Bottom of the lowest band, from local energies, in a hexagonal lattice with plane group p6mm

A particle in the infinite continuum has H = −∇² + V, where

V = 0.2 C₁ − 0.2 C₂
C₁ = cos x + cos y + cos(x − y)
C₂ = cos(2x − y) + cos(x − 2y) + cos(x + y)

The coordinates are the phases bᵢ·r of the cell's reciprocal basis, so ∇² = ∂x² + ∂x∂y + ∂y², with energies in units of ħ²b₁²/2m. Reciprocal vectors G = (h, j) have integer entries, and |G|² = h² + hj + j². Bound the least energy E₀, which is measured from V's mean.

Bounds are rounded outwards (lower ones down, upper ones up). Percentages come from the printed numbers.

Term by term V ≥ −(0.2×3 + 0.2×3) = −1.2, and subdividing the cell proves V ≥ v = −0.901. To improve on E₀ ≥ −0.901, write H = (∇ + ∇S)†·(∇ + ∇S) + ε, with S real and periodic. Here ε = V + ∇²S − |∇S|² is the local energy of exp(−S). The first term is nonnegative and annihilates exp(−S), so min ε ≤ E₀ ≤ max ε (Barta).

Build S from C₁ and C₂. Each symmetrized wave C below has −∇²C = tC, so its coefficient in ∇Cᵢ·∇Cⱼ is that in CᵢCⱼ times (tᵢ + tⱼ − t)/2.

wave | t | size at most
C₁ | 1 | 3
C₂ | 3 | 3
C₃ = cos 2x + cos 2y + cos(2x − 2y) | 4 | 3
C₄ = cos(3x − 2y) + cos(3x − y) + cos(2x − 3y) + cos(2x + y) + cos(x − 3y) + cos(x + 2y) | 7 | 6
C₅ = cos 3x + cos 3y + cos(3x − 3y) | 9 | 3
C₆ = cos(4x − 2y) + cos(2x − 4y) + cos(2x + 2y) | 12 | 3

C₁² = 3/2 + C₁ + C₂ + (1/2) C₃, so |∇C₁|² = 3/2 + (1/2) C₁ − (1/2) C₂ − (1/2) C₃
C₁C₂ = C₁ + C₃ + (1/2) C₄, so ∇C₁·∇C₂ = (3/2) C₁ − (3/4) C₄
C₂² = 3/2 + C₂ + C₅ + (1/2) C₆, so |∇C₂|² = 9/2 + (3/2) C₂ − (3/2) C₅ − (3/2) C₆

For S = s₁C₁ + s₂C₂, ε has mean −1.5 s₁² − 4.5 s₂², and its terms include C₁ times 0.2 − s₁ − 0.5 s₁² − 3 s₁s₂ and C₂ times −0.2 − 3 s₂ + 0.5 s₁² − 1.5 s₂².

The coefficients 0.2 and −1/15 would make ∇²S cancel V. Tuned for a term-by-term estimate, S = 0.21 C₁ − 0.061 C₂ gives
ε = −0.0828945 + 0.00638 C₁ − 0.0005315 C₂ + 0.02205 C₃ − 0.019215 C₄ + 0.0055815 C₅ + 0.0055815 C₆.
The waves add up to at most 0.23567 in size, so E₀ ≥ −0.3186.

Tuned for the true minimum, S = 0.21 C₁ − 0.052 C₂ gives
ε = −0.078318 + 0.00071 C₁ − 0.026006 C₂ + 0.02205 C₃ − 0.01638 C₄ + 0.004056 C₅ + 0.004056 C₆.
At (π, π/2), ε ≈ −0.1680, and subdivision proves −0.1704 ≤ ε ≤ 0.055 everywhere.

Since min ε is concave in S, it can be maximized numerically, and then proved by subdivision. The listed waves join S in order of their terms' sizes in the last ε above. The shortfall is measured from the upper end of −0.08570567 ≤ E₀ ≤ −0.08570566, which Ritz's method and a Schur complement give in 528 fully symmetric functions (the ground state is positive, so it has that symmetry).

waves in S | rounded coefficients of C₁, C₂ | E₀ ≥ | relative shortfall | time
C₁ and C₂ | 0.21, −0.051 | −0.1701 | 98% | 21 ms
+ C₃, C₄ | 0.22, −0.060 | −0.1006 | 17% | 40 ms
+ C₅, C₆ | 0.21, −0.060 | −0.0928 | 8.3% | 39 ms
+ 6 more from the previous row's ε | 0.21, −0.061 | −0.08608 | 0.44% | 94 ms
+ 12 more from the previous row's ε | 0.21, −0.061 | −0.0857080 | 0.0027% | 0.4 s

The dual of the first row minimizes the energy over densities subject only to the uncertainty relation ⟨−∇²⟩ ≥ (1/4) ⟨C₁⟩²/⟨3/2 + (1/2) C₁ − (1/2) C₂ − (1/2) C₃⟩ and those for other mixtures of C₁ and C₂. These means are uncertified:

mean of | relaxed density | ground state
C₁ | −0.83 | −0.55
C₂ | 0.74 | 0.31
−∇² | 0.14 | 0.087

Second-order perturbation theory gives −0.2²×(3/2)/1 − 0.2²×(3/2)/3 ≈ −0.08000, which is provably too high, by about 6.7% of |E₀|.